Freezing one spin at a time: a lower bound for acridine in the Hubbard model

The molecule is C₁₃H₉N, with the SMILES c1ccc2nc3ccccc3cc2c1. Its 14 heavy atoms, numbered in that order, have one π orbital each, and the 16 bonds are 1–2–…–14, 1–14, 4–13 and 6–11. The Hamiltonian is H = −t Σ hᵢⱼ + Σ εᵢnᵢ + U Σ nᵢ↑nᵢ↓, where hᵢⱼ = Σσ (c†ᵢσ cⱼσ + h.c.) hops along a bond. Here t = 1 and U = 4, so energies are in units of t. The site energy εᵢ is −0.5 on nitrogen 5, and 0 elsewhere.

We bound E₀, the lowest energy of this finite lattice model with 14 π electrons, from below using only 14×14 matrices.

Bounds are rounded outwards (lower ones down, upper ones up), unless marked “about”. Gaps and percentages come from the printed numbers.

The Hückel levels are −2.473, −2, −1.537, −1.414, −1 (twice), −0.514, 0.325, 1 (twice), 1.323, 1.414, 2 and 2.377, so 14 free electrons close a shell below a gap of 0.839. Minimizing the one-body part and the interaction separately gives about −19.88. From above, the best determinant found, which breaks spin symmetry with |n↑ − n↓| up to 0.78, gives −7.910 and a matrix-product state of bond dimension 200 gives E₀ ≤ −9.581, a correlation energy of 1.671.

Every multiplet has a state with seven electrons of each spin. Write H = H↑ + H↓, where H↑ has the up spins' one-body terms and half of the interaction. The down electrons don't move in H↑ (a Falicov–Kimball model), so its minimum is found by freezing them on seven atoms, raising those by 2, and filling the lowest seven levels. H↓ has the same minimum. There are 3,432 patterns, in 1,736 symmetry classes, and all were bounded in interval arithmetic in 0.2 s. These are the lowest eight and the highest two. A bond is cut if just one of its ends holds a frozen electron.

frozen on | equivalent patterns | bonds cut | moving electrons there | energy ≥
{2, 4, 6, 8, 10, 12, 14} | 1 | 16 | 1.31 | −5.6520
{1, 2, 4, 6, 8, 10, 12} | 2 | 14 | 1.42 | −5.3693
{1, 3, 4, 6, 8, 10, 12} | 2 | 14 | 1.40 | −5.3686
{2, 4, 6, 7, 10, 12, 14} | 2 | 14 | 1.41 | −5.3607
{1, 3, 6, 8, 10, 12, 13} | 2 | 14 | 1.37 | −5.3602
{1, 4, 6, 8, 10, 12, 14} | 2 | 14 | 1.42 | −5.3234
{1, 3, 5, 7, 9, 11, 13} | 1 | 16 | 1.38 | −5.3164
{2, 3, 6, 8, 10, 12, 14} | 2 | 13 | 1.47 | −5.2491
{6, 7, 8, 9, 10, 11, 12} | 2 | 2 | not unique | −3.7478
{5, 6, 7, 8, 9, 10, 11} | 2 | 2 | not unique | −3.5339

With {2, 4, 6, 8, 10, 12, 14} frozen, the filled levels are −1.705, −1.236, −0.930, −0.732, −0.414 (twice) and −0.220, and the next is 2.076. No pattern cuts more than its 16 bonds. Before rounding, the filled levels add up to the table's first energy, so E₀ ≥ 2×(−5.6520) = −11.3040. That closes 83% of the distance from −19.88 to the upper bound and leaves 103% of the correlation energy.

Nothing yet makes the frozen and the moving electrons share one density, as the two spins do at Sᶻ = 0 in any multiplet. Adding Σ wᵢ(nᵢ↑ − nᵢ↓) to H↑ and subtracting it from H↓ leaves H unchanged, and keeps the halves mirror images. A moving electron now pays wᵢ and a frozen one −wᵢ. The table gives mean densities per spin and atom for the pattern above, each rounded on its own, and tuned values of w, with w₁ = 0.

equivalent atoms | frozen | moving | trial state | w
1, 9 | 0 | 0.81 | 0.50 | 0
2, 8 | 1 | 0.19 | 0.50 | 0.03
3, 7 | 0 | 0.82 | 0.50 | −0.01
4, 6 | 1 | 0.21 | 0.49 | 0.03
5 | 0 | 0.87 | 0.53 | 0.46
10, 14 | 1 | 0.18 | 0.50 | 0.04
11, 13 | 0 | 0.78 | 0.50 | 0
12 | 1 | 0.16 | 0.50 | 0.05

lowest patterns now | bonds cut | filled levels' sum ≥ | Σw over the pattern | energy ≥
{2, 4, 6, 8, 10, 12, 14} | 16 | −5.2278 | 0.25 | −5.4778
{2, 4, 5, 8, 10, 12, 14} | 13 | −4.7939 | 0.68 | −5.4739
{1, 3, 5, 7, 9, 11, 13} | 16 | −5.0317 | 0.44 | −5.4717
{1, 3, 5, 6, 8, 10, 13} | 14 | −4.8004 | 0.55 | −5.3504
{2, 4, 5, 7, 10, 12, 14} | 13 | −4.6936 | 0.64 | −5.3336
{1, 3, 5, 8, 10, 11, 13} | 14 | −4.8105 | 0.52 | −5.3305

So E₀ ≥ 2×(−5.4778) = −10.9556, and the gap shrinks by 20%, to 82% of the correlation energy. For other U and electron numbers N the same steps give:

U | N | a lowest pattern at w = 0 | bonds cut | E₀ ≥ | with tuned w | E₀ ≤ (determinant)
−4 | 14 | {1, 3, 5, 7, 9, 11, 13} | 16 | −39.304 | −38.970 | −36.302
0.5 | 14 | {2, 4, 6, 8, 10, 12, 14} | 16 | −18.306 | −18.225 | −18.119
2 | 14 | {2, 4, 6, 8, 10, 12, 14} | 16 | −14.598 | −14.339 | −12.853
8 | 14 | {2, 4, 6, 8, 10, 12, 14} | 16 | −7.684 | −7.259 | −4.418
16 | 14 | {2, 4, 6, 8, 10, 12, 14} | 16 | −4.770 | −4.300 | −2.489
4 | 12 | {1, 3, 4, 10, 12, 14} | 9 | −12.934 | −12.481 | −9.409
4 | 16 | {1, 3, 4, 6, 8, 10, 11, 13} | 12 | −5.231 | −4.633 | −1.683